Ground state of 31 particles with the Yukawa repulsion exp(−2r)/r in a 3D harmonic trap

31 identical classical particles move in 3 dimensions, each with the energy U = ρ²/2 at distance ρ from the centre. Each of the 465 pairs adds v = exp(−2r)/r, with r the straight-line distance. Enclose the lowest energy E₀ over all configurations.

Bounds are rounded outwards (lower ones down, upper ones up). Gaps come from the printed bounds.

The tangent in r² at r = 1.68 gives v ≥ 0.065748 − 0.01597r² (rounded outwards). As Σ_pairs r² ≤ 31 Σρ², each particle is left with U − 0.49507ρ² ≥ 0, and E₀ ≥ 30.5.

The best of 600 numerical descents (point group C3), with its particles grouped by ρ, and with distances and energies from the unrounded positions:
particles | ρ | nearest r | ΣU | Σv within
6 | 0.67 to 0.69 | 0.93 to 0.94 | 1.39 | 1.97
25 | 1.4 to 1.55 | 0.93 to 1.03 | 27.70 | 8.24
Pairs between rows add 6.75. The total, verified and rounded up, gives E₀ ≤ 46.05.

Let K(x, x′) = Σ_m K_m(ρ, ρ′) P_m(cos γ), with Legendre polynomials of the angle γ at the centre. If each K_m is a positive semidefinite form in a few functions of ρ, then Σ_ij K, with i = j included, is a sum of squares. Subtracting it and sharing the one-body terms among the pairs gives E₀ ≥ 465 min [v − 2K(x, x′) + W(x) + W(x′)] with W = [U − K(x, x)]/30. With functions adapted to the trial configuration above, a semidefinite program picks K at sampled positions, and the minimum is then bounded rigorously on small cells, and far out by the growth of U. Its dual, the relaxed optimum, is a pair distribution that no configuration need have. The table gives its (uncertified) particle count and mean ρ in zones cut midway between the rows above. Gaps are relative to 31a|v′(a)| = 13.6, with a = 0.968 the median nearest distance.
functions for m = 0, 1, … | relaxed optimum | lower bound | gap | seconds
3 1 1 1 | 21.63 at 0.92, 9.37 at 1.66 | 34.9 | 82% | 7.0
4 3 2 2 1 1 | 2.57 at 0.25, 28.43 at 1.38 | 43.92 | 16% | 6.3
5 3 3 2 2 2 1 1 | 5.76 at 0.68, 25.24 at 1.47 | 45.46 | 4.3% | 8.4
6 4 4 3 3 2 2 2 1 1 1 | 5.57 at 0.66, 25.43 at 1.48 | 45.87 | 1.3% | 8.3
7 5 5 4 4 3 3 2 2 2 2 1 1 | 5.47 at 0.66, 25.53 at 1.48 | 45.90 | 1.1% | 7.8

A harmonic costs nothing on a thin shell where its own sum vanishes. On the trial's largest row, the unrounded angles give Σ_ij P_m(cos γ) = 0.004, 0.002, 0.13, 0.81, 0.35, 0.52, 1.87, 32.92, 120.32, 27.44, 10.94, 3.9 for m = 1 to 12. Of the best kernel's gap of 0.15 (with shares from unrounded values), 22% is the trial's Σ_ij K, led by m = 6 (4%), m = 5 (3%), m = 7 (3%) and m = 0 (3%). Passing from sampled positions to whole cells loses 11%, and the rest is pairs above the minimum.

The number n of particles with ρ < 1.0625 is 6 in the trial and 5.47 in the best kernel's relaxed optimum. Once n is fixed, pairs with two, one or no particles there can have separate minima. For n = 6 a new kernel gives 15 × 0.10066 + 150 × 0.09887 + 300 × 0.09858 ≥ 45.91. One more kernel is made for n = 0 to 5 together and one for n = 7 to 31 together (27 s in all), and each n takes the best bound from any kernel, the earlier ones included:
n | E, at least
0 | 46.00
1 | 45.99
2 | 45.97
3 | 45.96
4 | 45.94
5 to 6 | 45.91
7 | 45.94
8 | 45.98
9 | 46.02
10 to 31 | 46.06
Bounds above 46.05 rule out all but n = 0 to 9 for a ground state. In all, 45.91 ≤ E₀ ≤ 46.05, a gap of 1.0% against the tangent's 114%.